Moment hierarchy for the spin-1/2 XY model on a 1/6-depleted square lattice, J = (1, 1, 1, 1)

Spins 1/2 with Pauli matrices X, Y, Z sit on an infinite square lattice with 1/6 of its sites removed. Its 2D cell has five sites (A1, A2, B1, B2, C), and B2(−1,0) is B2 shifted by (−1,0) cells. Each cell's eight bonds form four symmetry classes:
class 1, J₁ = 1: A1–B2, A1–B2(−1,0), A2–B1, A2–B1(−1,0) (making chains)
class 2, J₂ = 1: A1–A2 (making dimers)
class 3, J₃ = 1: A1–C(0,−1), A2–C (making three-site paths)
class 4, J₄ = 1: B1–B2 (making dimers)
H = Σ J (XᵢXⱼ + YᵢYⱼ) counts each bond once. Bound the ground-state energy per site, e.

Bounds and proved ranges are rounded outwards (lower ends down, upper ends up). Gaps and percentages come from the printed numbers.

Let t₁, t₂, t₃, t₄ be the means of ⟨XX + YY⟩ over each class. Then e = 0.8 t₁ + 0.2 t₂ + 0.4 t₃ + 0.2 t₄. Averaged over spin rotations about z, a bond has ⟨XX⟩ = ⟨YY⟩ = t/2. Squares give a first bound. Products are symmetrized, so that anticommuting strings cancel, and a string outside H is bounded by ±1.
Call A1 site 0 and B2, B2(−1,0), A2, C(0,−1) sites 1 to 4, with T₁ = X₀X₁+X₀X₂+Y₀Y₁+Y₀Y₂, T₂ = X₀X₃+Y₀Y₃ and T₃ = X₀X₄+Y₀Y₄. For V = 4.6 + 0.7 T₁ + 0.5 T₂ + T₃,
  0 ≤ V² = 21.16 + 6.44 T₁ + 4.6 T₂ + 9.2 T₃ + 0.49 T₁² + 0.7 T₁T₂ + 1.4 T₁T₃ + 0.25 T₂² + T₂T₃ + T₃².
On average T₁ = 2t₁, T₂ = t₂, T₃ = t₃, T₁² ≤ 12, T₁T₂ ≤ 4, T₁T₃ ≤ 4, T₂² ≤ 4, T₂T₃ ≤ 2 and T₃² ≤ 4, so 12.88 t₁ + 4.6 t₂ + 9.2 t₃ ≥ −42.44.
Call B1 site 0 and A2, A2(1,0), B2 sites 1 to 3, with T₁ = X₀X₁+X₀X₂+Y₀Y₁+Y₀Y₂ and T₂ = X₀X₃+Y₀Y₃. For V = 3.7 + 0.6 T₁ + T₂,
  0 ≤ V² = 13.69 + 4.44 T₁ + 7.4 T₂ + 0.36 T₁² + 1.2 T₁T₂ + T₂².
On average T₁ = 2t₁, T₂ = t₄, T₁² ≤ 12, T₁T₂ ≤ 4 and T₂² ≤ 4, so 8.88 t₁ + 7.4 t₄ ≥ −26.81.
Multiplying by 1/23 and 1/37 and adding gives e ≥ −2.5699.

Any state bounds e from above. These repeat a unit along the given cell vectors, perhaps with commuting or disjoint gates on top, so that interval arithmetic can evaluate them on the infinite lattice.
optimized unit | repeated by | e ≤
ten unentangled spins | (1,0) (0,2) | −1.6 + 10⁻⁶
ten spins with 16 commuting gates exp(−iθSᶻSᶻ), one a bond, in local axes | (1,0) (0,2) | −1.7604
one 11-site and one 9-site cluster | (2,0) (0,2) | −1.7388
one 11-site and one 9-site cluster joined by four 4-site gates | (2,0) (0,2) | −1.7868

The matrix ⟨P†Q⟩ over any list of operators is positive semidefinite in every state. A ground state averaged over symmetries keeps its energy, so entries can be equated under translations and 4 point operations, and many vanish or coincide by spin symmetries and time reversal. Optimizing over the remaining entries, or moments, is a semidefinite program, whose dual certificate is verified in interval arithmetic. Lists are centred on A1, B1 and C, with 1 included, and reach is the sum of an operator's sites' distances from the centre, in bonds. For example, with A1, B2, A2, C(0,−1) as sites 0 to 3, the matrix's real part includes
P \ Q | X₀ | X₁ | X₂ | iZ₀Y₂ | iZ₀Y₃
X₀ | 1 | (1/2)t₁ | (1/2)t₂ | (1/2)t₂ | (1/2)t₃
X₁ | (1/2)t₁ | 1 | ⟨X₁X₂⟩ | 0 | 0
X₂ | (1/2)t₂ | ⟨X₁X₂⟩ | 1 | −⟨Z₀Z₂⟩ | 0
iZ₀Y₂ | (1/2)t₂ | 0 | −⟨Z₀Z₂⟩ | 1 | ⟨Y₂Y₃⟩
iZ₀Y₃ | (1/2)t₃ | 0 | 0 | ⟨Y₂Y₃⟩ | 1

rung | operators added (how many at each centre) | moments | e ≥ | relative gap to −1.7868 | uncertified t₁, t₂, t₃, t₄ | seconds
1 | X, Y, Z to reach 1 (15+12+9); H's own bond strings to reach 1 (8+6+4) | 20 | −2.2628 | 27% | −1.41, −1.41, −1.41, −1.41 | <0.1
2 | X, Y, Z to reach 3 (63+54+57); H's own bond strings to reach 3 (24+22+16) | 189 | −2.2628 | 27% | −1.41, −1.41, −1.41, −1.41 | <0.1
3 | other Pauli strings on bonds to reach 3 (84+77+56) | 441 | −1.8830 | 5.4% | −1.15, −1.09, −1.23, −1.27 | 0.2
4 | products of spins two steps apart to reach 2 (108+81+63) | 1044 | −1.8631 | 4.3% | −1.14, −1.07, −1.22, −1.27 | 1
5 | three-spin products to reach 2 (162+81+27) | 1214 | −1.8548 | 3.8% | −1.12, −1.07, −1.22, −1.27 | 1
6 | X, Y, Z to reach 4 (105+93+93); other Pauli strings on bonds to reach 5 (168+147+154); three-spin products to reach 4 (432+351+189) | 4314 | −1.8294 | 2.4% | −1.11, −1.08, −1.19, −1.25 | 29
Three-spin products live on connected triples.

Starting from rung 5's −1.8548, each group of operators is either dropped or extended by one shell, and the extensions' gains were used to choose rung 6:
operators | e ≥ if dropped | next reach (how many) | moments | e ≥ if extended
X, Y, Z | −1.8777 | 4 (105+93+93) | 2034 | −1.8436
H's own bond strings | −1.8550 | 5 (48+42+44) | 1579 | −1.8545
other Pauli strings on bonds | −1.8666 | 5 (168+147+154) | 2185 | −1.8424
products of spins two steps apart | −1.8662 | not run | – | –
three-spin products | −1.8631 | 3 (378+297+189) | 1736 | −1.8496
Dropping X, Y, Z costs most, 0.0229 or 34% of that rung's gap. Of the extensions that were run, that of other Pauli strings on bonds gains most, 0.0124 or 18% of that rung's gap.

Rung 6 raises the −2.5699 worked out above to −1.8294, with a separate certificate that isn't printed. So −1.8294 ≤ e ≤ −1.7868, which is 0.1868 to 0.2294 below the unentangled state's −1.6. Quantum Monte Carlo on 800 sites at temperature 1/10 gives an uncertified −1.7977 ± 0.0003, 74% of the way from the lower bound to the upper. Minimizing and maximizing a mean under rung 5 and e ≤ −1.7868 bounds it too.
symmetry-averaged mean | rung 6, uncertified | best trial state | proved range
t₁ | −1.110 | −1.089 | −1.252 to −0.888
t₂ | −1.076 | −1.053 | −1.417 to −0.628
t₃ | −1.191 | −1.157 | not run
t₄ | −1.250 | −1.212 | −1.618 to −0.809
XX on A1–B1 (2 steps) | 0.468 | not run | 0.336 to 0.559
XX on A1–C (2 steps) | 0.455 | not run | 0.224 to 0.604
XX on A1–A2(1,0) (3 steps) | −0.423 | not run | −0.603 to −0.147
XX on A1–B1(0,−1) (3 steps) | −0.414 | not run | not run
XX on A1–C(1,0) (4 steps) | 0.443 | not run | not run

At other values of J₂, rung 5 and a state with commuting gates, its repeating unit and angles chosen afresh for each row, give these bounds, beside the rung's uncertified means:
J₂ | e ≥ | e ≤ | relative gap | t₁ | t₂ | t₃ | t₄ | XX on A1–B1
0.25 | −1.7084 | −1.6173 | 5.6% | −1.15 | −0.87 | −1.26 | −1.21 | 0.45
0.5 | −1.7539 | −1.6625 | 5.5% | −1.14 | −0.95 | −1.25 | −1.23 | 0.46
0.75 | −1.8028 | −1.7103 | 5.4% | −1.13 | −1.01 | −1.24 | −1.25 | 0.47
1.25 | −1.9096 | −1.8132 | 5.3% | −1.11 | −1.12 | −1.21 | −1.28 | 0.48
1.5 | −1.9669 | −1.8682 | 5.3% | −1.10 | −1.17 | −1.19 | −1.30 | 0.48
2 | −2.0883 | −1.9851 | 5.2% | −1.07 | −1.26 | −1.16 | −1.33 | 0.48